Local-energy lower bounds in the M = 0⁺ sector of charges −2, −1, +4 with masses 1, 6, 2 in a plane

Particles 1, 2 and 3 have charges −2, −1, +4 and masses 1, 6, 2, and move in a continuous plane, with 1/r potentials. With ħ = 1,
H = p₁²/2 + p₂²/12 + p₃²/4 − 8/r₁ − 4/r₂ + 2/r₁₂,
where r₁ and r₂ are measured from particle 3 and p₃ = −p₁ − p₂.
The M = 0⁺ sector has angular momentum 0 and even parity under reflection. Its continuum starts at E∞ = −256/3, the 1s energy of the pair (1, 3), whose reduced mass is 2/3. Bound the bottom E₁ of its spectrum from below without knowing any higher level, with gaps relative to the binding energy B = E∞ − E₁.

Bounds and the final range are rounded outwards (lower ends down, upper ends up). Gaps come from the printed numbers.

Barta's inequality. Take φ = exp(−S), which needn't be normalizable. Writing ψ = φf gives ⟨H⟩ = ∫ |φ|² Σᵢ|∇ᵢf|²/(2mᵢ) + ⟨Hφ/φ⟩, so E₁ is at least the infimum of the local energy Hφ/φ = V + Σᵢ(ΔᵢS − |∇ᵢS|²)/(2mᵢ). The poles of the potential V cancel if S's slope in each distance is exactly that pair's reduced mass times its attraction, divided by ½ (in a plane), here (2/3) × 8/0.5, 1.5 × 4/0.5 and −(6/7) × 2/0.5. That gives S₀ = (32/3)r₁ + 12r₂ − (24/7)r₁₂ and, with θᵢ the angle at particle i,
Hφ/φ = −2944/21 + (256/7) cos θ₁ + (48/7) cos θ₂ − 64 cos θ₃.
This is least on a straight line, since a stationary triangle would need all three cosines' coefficients to share a strict sign. With particle 1, 2 or 3 in the middle it is −4912/21, −3664/21 or −688/21, so E₁ ≥ −4912/21. Dropping the repulsion and p₃² gives −320, which is worse. From above, 126 Hylleraas terms give E₁ ≤ −111.48, which sets the scale B ≈ 26.15.

Cubic corrections. Take S = S₀ + P/(ℓ² + r₁² + r₂²) with ℓ = 0.2, where the cubic P leaves those slopes unchanged wherever two particles meet. Hφ/φ is concave in P, so the best P solves a convex problem. Its terms were dropped one at a time, always the one least missed on a sample of triangles. The table admits them in the reverse order, and gives the best bound so far:
term added | E₁ ≥ | gap/B
r₁₂² | −4912/21 | 4.7
r₂(r₁² − r₁₂²) | −188.6 | 2.9
r₁³ | −173.4 | 2.4
r₂³ | −173 | 2.4
r₁₂³ | −170.9 | 2.3
[r₁r₂(r₁ + r₂ − r₁₂) + r₁₂(r₁² + r₂²)/2] | −169.3 | 2.2
r₁(r₂² − r₁₂²) | −161.8 | 1.9
r₁₂(r₁² − r₂²) | −161.3 | 1.9
r₁² | −158.3 | 1.8
r₂² | −157.7 | 1.8
With all the terms, ℓ = 0.03 gives −178.6, ℓ = 0.07 gives −165.4 and ℓ = 0.5 gives −175.3.

Certificates. Clearing denominators turns Hφ/φ − E into a polynomial of degree 11, and its Bernstein coefficients are checked to be nonnegative on boxes of size and shape that cover all triangles, however large. With P's coefficients rounded, which can cost a little,
P = 0.82r₁₂² − 3.8r₂(r₁² − r₁₂²) proves E₁ ≥ −188.6;
P = 1.2r₁₂² − 2.3r₁³ − 1.8r₂(r₁² − r₁₂²) proves E₁ ≥ −174.7;
P = 0.39r₁² + 1.1r₁₂² − 6.6r₁³ − 7.4r₂³ − 3.2r₁₂³ − 6.5r₁(r₂² − r₁₂²) − 2.4r₂(r₁² − r₁₂²) − 4.9r₁₂(r₁² − r₂²) + 5.9[r₁r₂(r₁ + r₂ − r₁₂) + r₁₂(r₁² + r₂²)/2] proves E₁ ≥ −159.6. On a few triangles, the local energy of S₀ compares as follows with that for the last P, whose three parts use the unrounded slopes:
r₁, r₂, r₁₂ | Hφ/φ for S₀ | S's three slopes | V | terms linear in S | quadratic term | Hφ/φ
0.07, 0.14, 0.14 | −141 | 9.76, 8.51, 3.20 | −129 | 112 | −124 | −141
0.07, 0.35, 0.28 | −234 | 10.0, 4.63, 4.91 | −118.6 | 113.4 | −74.1 | −79.3
0.07, 0.35, 0.42 | −33 | 10.9, 5.77, 3.30 | −121 | 114 | −115 | −122
0.14, 0.07, 0.07 | −174 | 7.02, 11.8, −0.323 | −85.7 | 73.3 | −123.0 | −135.4
0.14, 0.21, 0.28 | −93 | 7.30, 7.61, 4.19 | −69 | 13 | −88 | −144
0.14, 0.7, 0.7 | −136 | 10.3, 5.21, 3.29 | −60 | 48 | −104 | −116
0.21, 0.28, 0.35 | −113 | 5.93, 7.49, 3.97 | −46.7 | 2.5 | −72.3 | −116.5
0.35, 0.14, 0.28 | −150 | 1.86, 13.6, 1.80 | −44 | 35 | −76 | −85

What holds the cubic bound down at ℓ = 0.2. The dual optimum (uncertified) is a distribution over the triangles where Hφ/φ is least. Each row merges nearby triangles and shows the heaviest:
weight | r₁, r₂, r₁₂
36% | 0.095, 0.151, 0.218
29% | 0.0428, 0.0428, ≈ 0 (flat)
14% | 0.0969, 0.0082, 0.0887 (flat)
10% | infinitely large, as 1.00 : 1.00 : ≈ 0 (flat)
7% | infinitely large, as ≈ 0 : 1.00 : 1.00 (flat)
4% | ≈ 0, 0.107, 0.107 (flat)
< 1% | all others

Higher degrees. Take S = S₀ + P/(ℓ² + r₁² + r₂²)ⁿ, with P of degree 2n + 1 and ℓ from a coarse scan:
n | coefficients | ℓ | E₁ ≥ | gap/B | seconds
1 | 10 | 0.2 | −157.7 | 1.8 | 0.7
2 | 40 | 0.1 | −119.4 | 0.30 | 3
3 | 98 | 0.07 | −113.26 | 0.068 | 20
So −113.26 ≤ E₁ ≤ −111.48. The binding energy lies between 26.14 and 27.93.